A lower bound worked in full for S-nitrosomethanethiol (CH₃SNO) with N–O at 1.7 Å, (4e, 4o)

The model geometry is Cs, with these bond lengths in Å: C–S 1.79; N–S 1.82; N–O 1.17; C–H1, C–H3 1.09; C–H2 1.10. Angles: N–S–C 102°, O–N–S 117°, H2–C–S 107°, H1–C–S 111°. Dihedrals: H1–C–S–N −119°, O–N–S–C 0°, N–S–C–H2 0°. From there N–O is set to 1.7 Å, the pieces moving rigidly. H is the Coulomb Hamiltonian of 4 electrons in the 4 natural orbitals of a ¹A′ CASSCF/6-31G solution, with 18 inner orbitals (15 a′, 3 a″) kept full.

Orbitals (Cs labels; main atomic weights):
1 (a′): σ(N–O); O 2p 53%, N 2p 46%
2 (a″): π(N–O); O 2p 58%, N 2p 41%
3 (a″): π*(N–O); N 2p 53%, O 2p 42%
4 (a′): σ*(N–O); N 2p 47%, O 2p 44%

With E_pq = Σ_σ a†_pσ a_qσ, and leaving out the constant energy of the nuclei and inner orbitals, H = Σ h_pq E_pq + ½ Σ (pq|rs)(E_pq E_rs − δ_qr E_ps). The integrals below, rounded to whole millihartrees (mEh), define this finite model, whose lower bounds say nothing about the continuum. Those not related to them by permutation symmetry are zero.
h₁₁ = −2061, h₂₂ = −1910, h₃₃ = −1789, h₄₄ = −1798, h₁₄ = −139, h₂₃ = 177
(11|11) = 552, (22|22) = 511, (33|33) = 532, (44|44) = 633, (11|22) = 490, (11|33) = 493, (11|44) = 581, (22|33) = 511, (22|44) = 519, (33|44) = 530
(12|12) = 22, (13|13) = 17, (14|14) = 227, (23|23) = 228, (24|24) = 22, (34|34) = 26
(11|14) = 41, (11|23) = −44, (12|13) = −2, (12|24) = 4, (12|34) = −21, (13|24) = −17, (14|22) = 54, (14|23) = −191, (14|33) = 12, (14|44) = 35, (22|23) = −70, (23|33) = −19, (23|44) = −38, (24|34) = −1

Enclose its lowest singlet energy E by a trial state and a certificate short enough to check.

Energy bounds are rounded outwards (lower ones down, upper ones up), and floors on eigenvalues and the certificate's constant are rounded down. Gaps come from the printed energies.

The determinant Φ with occupations |2200⟩ has E₀ = 2h₁₁ + 2h₂₂ + (11|11) + (22|22) + 4(11|22) − 2(12|12) = −4963. These orthogonal functions have its spin:
E₃₂²Φ/2, with coupling to Φ (23|23) = 228, lies −2h₂₂ + 2h₃₃ − (22|22) + (33|33) − 4(11|22) + 4(11|33) + 2(12|12) − 2(13|13) = 285 above it
E₄₁²Φ/2, with coupling to Φ (14|14) = 227, lies −2h₁₁ + 2h₄₄ − (11|11) + (44|44) − 4(11|22) + 4(22|44) + 2(12|12) − 2(24|24) = 723 above it
E₃₁²E₄₂²Φ/4, with coupling to Φ 0
E₃₂E₄₁Φ, with squared norm 4 and coupling to Φ −2(13|24) + 4(14|23) = −730
On Φ and these, H − E₀ has the lower triangle [0; 228, 285; 227, 0, 723; 0, 227, 228, 1022; −730, −722, −722, −730, 3762]. The coefficients 1, −0.41, −0.22, 0.17, 0.09 give E ≤ −4963 − 264.4917/1.2778 ≤ −5169.98. Full CI, which is numerically exact, gives E ≤ −5179.913, so the correlation energy E₀ − E is 216.913 mEh.

On 4 electrons, H is a sum over pairs of K = (h + h′)/3 + v, where h and h′ act on the pair's two electrons and v is their repulsion. A singlet has on average 3 singlet and 3 triplet pairs. Each costs at least K's lowest eigenvalue for its spin (the D condition). The normalized pair 11 has 2×(−2061)/3 + 552 = −822.0, and 12 has (−2061 − 1910)/3 + 490 ± 22. Here are K's blocks, as rounded lower triangles, each with a floor on its eigenvalues that was proved by exact elimination.
Singlet 11, 14, 22, 23, 33, 44: [−822.0; −7.5, −478.3; 22.0, 5.7, −762.3; −2.8, −38.0, −15.6, −494.0; 17.0, 0, 228.0, 56.6, −660.7; 227.0, −16.0, 22.0, −1.4, 26.0, −565.7] ≥ −957.8
Singlet 12, 13, 24, 34: [−811.7; 13.0, −773.3; 11.7, −212.0, −695.0; −208.0, −34.3, 20.0, −639.7] ≥ −958.2
Triplet 12, 13, 24, 34: [−855.7; 17.0, −807.3; −3.7, 170.0, −739.0; 174.0, 34.3, 22.0, −691.7] ≥ −968.5
Triplet 14, 23: [−932.3; −4.0, −950.0] ≥ −950.9
So E ≥ −3×958.2 − 3×968.5 = −5780.1, a gap of 277% of the correlation energy.

Holes give the Q condition. The full shell has the Fock elements F₁₁ = −2061 + 552 + 2×490 − 22 + 2×493 − 17 + 2×581 − 227 = 1353, F₂₂ = −1910 + 511 + 2×490 − 22 + 2×511 − 228 + 2×519 − 22 = 1369, F₃₃ = −1789 + 532 + 2×493 − 17 + 2×511 − 228 + 2×530 − 26 = 1540, F₄₄ = −1798 + 633 + 2×581 − 227 + 2×519 − 22 + 2×530 − 26 = 1820, F₁₄ = 65 and F₂₃ = −73, and the energy tr(h + F) = −1476. Its 4 holes have −F for h and the same repulsion, and form 3 singlet and 3 triplet pairs.
Singlet 11, 14, 22, 23, 33, 44: [−350.0; 27.3, −249.7; 22.0, 5.7, −401.7; −2.8, −38.0, −64.6, −230.7; 17.0, 0, 228.0, 7.5, −494.7; 227.0, 18.9, 22.0, −1.4, 26.0, −580.3] ≥ −721.0
Singlet 12, 13, 24, 34: [−395.3; −21.7, −454.3; 36.3, −212.0, −522.0; −208.0, −9.7, −14.7, −564.0] ≥ −711.4
Triplet 12, 13, 24, 34: [−439.3; −17.7, −488.3; −28.3, 170.0, −566.0; 174.0, 9.7, −12.7, −616.0] ≥ −726.1
Triplet 14, 23: [−703.7; −4.0, −686.7] ≥ −704.6
So E ≥ −1476 − 3×721.0 − 3×726.1 = −5817.3, a gap of 294%.

Subtracting squares first does better. Let γ_pq = ⟨E_pq⟩ and Γ_pq,rs = Σ_στ ⟨a†_pσ a†_qτ a_sτ a_rσ⟩ = Γ_qp,sr = Γ_rs,pq in a real state, so that ⟨H⟩ = Σ h_pq γ_pq + ½ Σ (pr|qs) Γ_pq,rs. ‖B‖² is ⟨B†B⟩ summed over any spin components, P†_pq = a†_p↑a†_q↓ + a†_q↑a†_p↓ (one term if p = q), and T†_pq creates a normalized triplet pair.
s₁ = ‖E₁₄ − 0.97E₂₃ − 0.64E₃₂ + 0.42E₄₁‖² = 0.1764γ₁₁ + 0.4096γ₂₂ + 0.9409γ₃₃ + γ₄₄ + 1.1764Γ₁₄,₄₁ + 1.3505Γ₂₃,₃₂ + 0.84Γ₁₁,₄₄ − 2.0948Γ₁₂,₄₃ − 2.4776Γ₁₃,₄₂ + 1.2416Γ₂₂,₃₃
s₂ = ‖E₁₄ + 0.26E₄₁ − 0.24E₃₂ − 0.24E₃₃‖² = 0.0676γ₁₁ + 0.0576γ₂₂ + 0.0576γ₃₃ + γ₄₄ + 0.1152γ₂₃ + 1.0676Γ₁₄,₄₁ + 0.0576Γ₂₃,₃₂ + 0.0576Γ₃₃,₃₃ + 0.52Γ₁₁,₄₄ − 0.48Γ₁₂,₄₃ − 0.1248Γ₁₃,₄₂ − 0.6048Γ₁₃,₄₃ + 0.1152Γ₂₃,₃₃
s₃ = ‖P†₂₂ + 0.39P†₃₃ − 0.35P†₂₃ + 0.06P†₁₄‖² = 1.4043 − 0.0036γ₁₁ − 1.1225γ₂₂ − 0.2746γ₃₃ − 0.0036γ₄₄ + 0.973γ₂₃ + 0.0036Γ₁₄,₁₄ + 0.0036Γ₁₄,₄₁ + 0.5Γ₂₂,₂₂ + 0.1225Γ₂₃,₂₃ + 0.1225Γ₂₃,₃₂ + 0.07605Γ₃₃,₃₃ + 0.12Γ₁₄,₂₂ − 0.042Γ₁₄,₂₃ − 0.042Γ₁₄,₃₂ + 0.0468Γ₁₄,₃₃ − 0.7Γ₂₂,₂₃ + 0.39Γ₂₂,₃₃ − 0.273Γ₂₃,₃₃
s₄ = ‖P†₁₂ − 0.34P†₃₄‖² = 2.2312 − γ₁₁ − γ₂₂ − 0.1156γ₃₃ − 0.1156γ₄₄ + Γ₁₂,₁₂ + Γ₁₂,₂₁ + 0.1156Γ₃₄,₃₄ + 0.1156Γ₃₄,₄₃ − 0.68Γ₁₂,₃₄ − 0.68Γ₁₂,₄₃
s₅ = ‖T†₁₄‖² = 3 − 1.5γ₁₁ − 1.5γ₄₄ + 0.5Γ₁₄,₁₄ − 0.5Γ₁₄,₄₁
s₆ = ‖P†₁₁ + 0.39P†₂₂ + 0.3P†₄₄ + 0.17P†₃₃‖² = 1.271 − γ₁₁ − 0.1521γ₂₂ − 0.0289γ₃₃ − 0.09γ₄₄ + 0.5Γ₁₁,₁₁ + 0.07605Γ₂₂,₂₂ + 0.01445Γ₃₃,₃₃ + 0.045Γ₄₄,₄₄ + 0.39Γ₁₁,₂₂ + 0.17Γ₁₁,₃₃ + 0.3Γ₁₁,₄₄ + 0.0663Γ₂₂,₃₃ + 0.117Γ₂₂,₄₄ + 0.051Γ₃₃,₄₄
s₇ = ‖E₁₃ + 0.6E₃₄ − 0.42E₂₁‖² = 0.1764γ₁₁ + γ₃₃ + 0.36γ₄₄ + 0.1764Γ₁₂,₂₁ + Γ₁₃,₃₁ + 0.36Γ₃₄,₄₃ − 0.84Γ₁₁,₂₃ − 0.504Γ₁₃,₂₄ + 1.2Γ₁₄,₃₃
s₈ = ‖E₃₄ − 0.94E₁₃ − 0.8E₂₁‖² = 0.64γ₁₁ + 0.8836γ₃₃ + γ₄₄ + 0.64Γ₁₂,₂₁ + 0.8836Γ₁₃,₃₁ + Γ₃₄,₄₃ + 1.504Γ₁₁,₂₃ − 1.6Γ₁₃,₂₄ − 1.88Γ₁₄,₃₃
s₉ = ‖P†₂₂ + 0.47P†₃₃ − 0.44P†₁₁ − 0.09P†₄₄‖² = 1.4226 − 0.1936γ₁₁ − γ₂₂ − 0.2209γ₃₃ − 0.0081γ₄₄ + 0.0968Γ₁₁,₁₁ + 0.5Γ₂₂,₂₂ + 0.11045Γ₃₃,₃₃ + 0.00405Γ₄₄,₄₄ − 0.44Γ₁₁,₂₂ − 0.2068Γ₁₁,₃₃ + 0.0396Γ₁₁,₄₄ + 0.47Γ₂₂,₃₃ − 0.09Γ₂₂,₄₄ − 0.0423Γ₃₃,₄₄

In ⟨H⟩ − 142s₁ − 112s₂ − 86s₃ − 22.8s₄ − 38.2s₅ − 45s₆ − 22.4s₇ − 4.6s₈ − 2s₉, these coefficients change:
constant: −1.4043×86 − 2.2312×22.8 − 3×38.2 − 1.271×45 − 1.4226×2 ≥ −346.29
γ₁₁: −2061 − 0.1764×142 − 0.0676×112 + 0.0036×86 + 22.8 + 1.5×38.2 + 45 − 0.1764×22.4 − 0.64×4.6 + 0.1936×2 ≈ −1974.72
γ₂₂: −1910 − 0.4096×142 − 0.0576×112 + 1.1225×86 + 22.8 + 0.1521×45 + 2 ≈ −1846.43
γ₃₃: −1789 − 0.9409×142 − 0.0576×112 + 0.2746×86 + 0.1156×22.8 + 0.0289×45 − 22.4 − 0.8836×4.6 + 0.2209×2 ≈ −1927.53
γ₄₄: −1798 − 142 − 112 + 0.0036×86 + 0.1156×22.8 + 1.5×38.2 + 0.09×45 − 0.36×22.4 − 4.6 + 0.0081×2 ≈ −2000.35
γ₂₃: 354 − 0.1152×112 − 0.973×86 ≈ 257.42
Γ₁₁,₁₁: 276 − 0.5×45 − 0.0968×2 ≈ 253.31
Γ₁₂,₁₂: 490 − 22.8 = 467.2
Γ₁₂,₂₁: 22 − 22.8 − 0.1764×22.4 − 0.64×4.6 ≈ −7.7
Γ₁₃,₃₁: 17 − 22.4 − 0.8836×4.6 ≈ −9.46
Γ₁₄,₁₄: 581 − 0.0036×86 − 0.5×38.2 ≈ 561.59
Γ₁₄,₄₁: 227 − 1.1764×142 − 1.0676×112 − 0.0036×86 + 0.5×38.2 ≈ −40.83
Γ₂₂,₂₂: 255.5 − 0.5×86 − 0.07605×45 − 0.5×2 ≈ 208.08
Γ₂₃,₂₃: 511 − 0.1225×86 ≈ 500.47
Γ₂₃,₃₂: 228 − 1.3505×142 − 0.0576×112 − 0.1225×86 ≈ 19.24
Γ₃₃,₃₃: 266 − 0.0576×112 − 0.07605×86 − 0.01445×45 − 0.11045×2 ≈ 252.14
Γ₃₄,₃₄: 530 − 0.1156×22.8 ≈ 527.36
Γ₃₄,₄₃: 26 − 0.1156×22.8 − 0.36×22.4 − 4.6 ≈ 10.7
Γ₄₄,₄₄: 316.5 − 0.045×45 − 0.00405×2 ≈ 314.47
Γ₁₁,₂₂: 22 − 0.39×45 + 0.44×2 = 5.33
Γ₁₁,₂₃: −4 + 0.84×22.4 − 1.504×4.6 ≈ 7.9
Γ₁₁,₃₃: 17 − 0.17×45 + 0.2068×2 ≈ 9.76
Γ₁₁,₄₄: 227 − 0.84×142 − 0.52×112 − 0.3×45 − 0.0396×2 ≈ 35.9
Γ₁₂,₃₄: −34 + 0.68×22.8 ≈ −18.5
Γ₁₂,₄₃: −382 + 2.0948×142 + 0.48×112 + 0.68×22.8 ≈ −15.27
Γ₁₃,₂₄: −42 + 0.504×22.4 + 1.6×4.6 ≈ −23.35
Γ₁₃,₄₂: −382 + 2.4776×142 + 0.1248×112 ≈ −16.2
Γ₁₃,₄₃: 24 + 0.6048×112 ≈ 91.74
Γ₁₄,₂₂: 8 − 0.12×86 = −2.32
Γ₁₄,₂₃: −42 + 0.042×86 ≈ −38.39
Γ₁₄,₃₂: −34 + 0.042×86 ≈ −30.39
Γ₁₄,₃₃: −0.0468×86 − 1.2×22.4 + 1.88×4.6 ≈ −22.26
Γ₂₂,₂₃: −140 + 0.7×86 = −79.8
Γ₂₂,₃₃: 228 − 1.2416×142 − 0.39×86 − 0.0663×45 − 0.47×2 ≈ 14.23
Γ₂₂,₄₄: 22 − 0.117×45 + 0.09×2 ≈ 16.92
Γ₂₃,₃₃: −38 − 0.1152×112 + 0.273×86 ≈ −27.42
Γ₃₃,₄₄: 26 − 0.051×45 + 0.0423×2 ≈ 23.79
Sharing each, unrounded, among its equal moments gives new integrals, and a new K.
Singlet 11, 14, 22, 23, 33, 44: [−809.87; −7.54, −804.26; 5.33, −1.64, −814.80; 5.58, −34.39, 4.25, −738.28; 9.76, −15.74, 14.23, 41.28, −780.75; 35.90, −16.03, 16.92, −1.41, 23.79, −704.63] ≥ −822.13
Singlet 12, 13, 24, 34: [−814.21; −3.10, −817.21; 11.67, −19.78, −741.26; −16.89, −0.46, 3.90, −771.23] ≥ −822.09
Triplet 12, 13, 24, 34: [−798.82; 0.90, −798.28; −3.67, −3.57, −785.26; −1.61, 0.46, 5.90, −792.63] ≥ −799.92
Triplet 14, 23: [−722.60; −4.00, −776.77] ≥ −777.07
So E ≥ −346.29 − 3×822.13 − 3×799.92 = −5212.44, a gap of 15%, and with the short trial state −5212.44 ≤ E ≤ −5169.98.

What each square buys, with the weights optimized afresh each time:
square | E ≥ with those up to it | E ≥ with all but it
s₁ | −5346.4 | −5737
s₂ | −5294.5 | −5261.0
s₃ | −5290.2 | −5269.8
s₄ | −5267.7 | −5241.3
s₅ | −5247.6 | −5249.0
s₆ | −5233.5 | −5236.0
s₇ | −5214.7 | −5233.5
s₈ | −5211.4 | −5214.7
s₉ | −5211.1 | −5211.4

A semidefinite program over all squares of aa, a†a† and a†a (DQG) certifies −5191.17 (a gap of 5.2%, in 0.04 s). Adding T1 and T2′, the sums of two squares of cubic operators whose three-electron terms cancel, gives −5182.08 (a gap of 1.0%, in 0.1 s).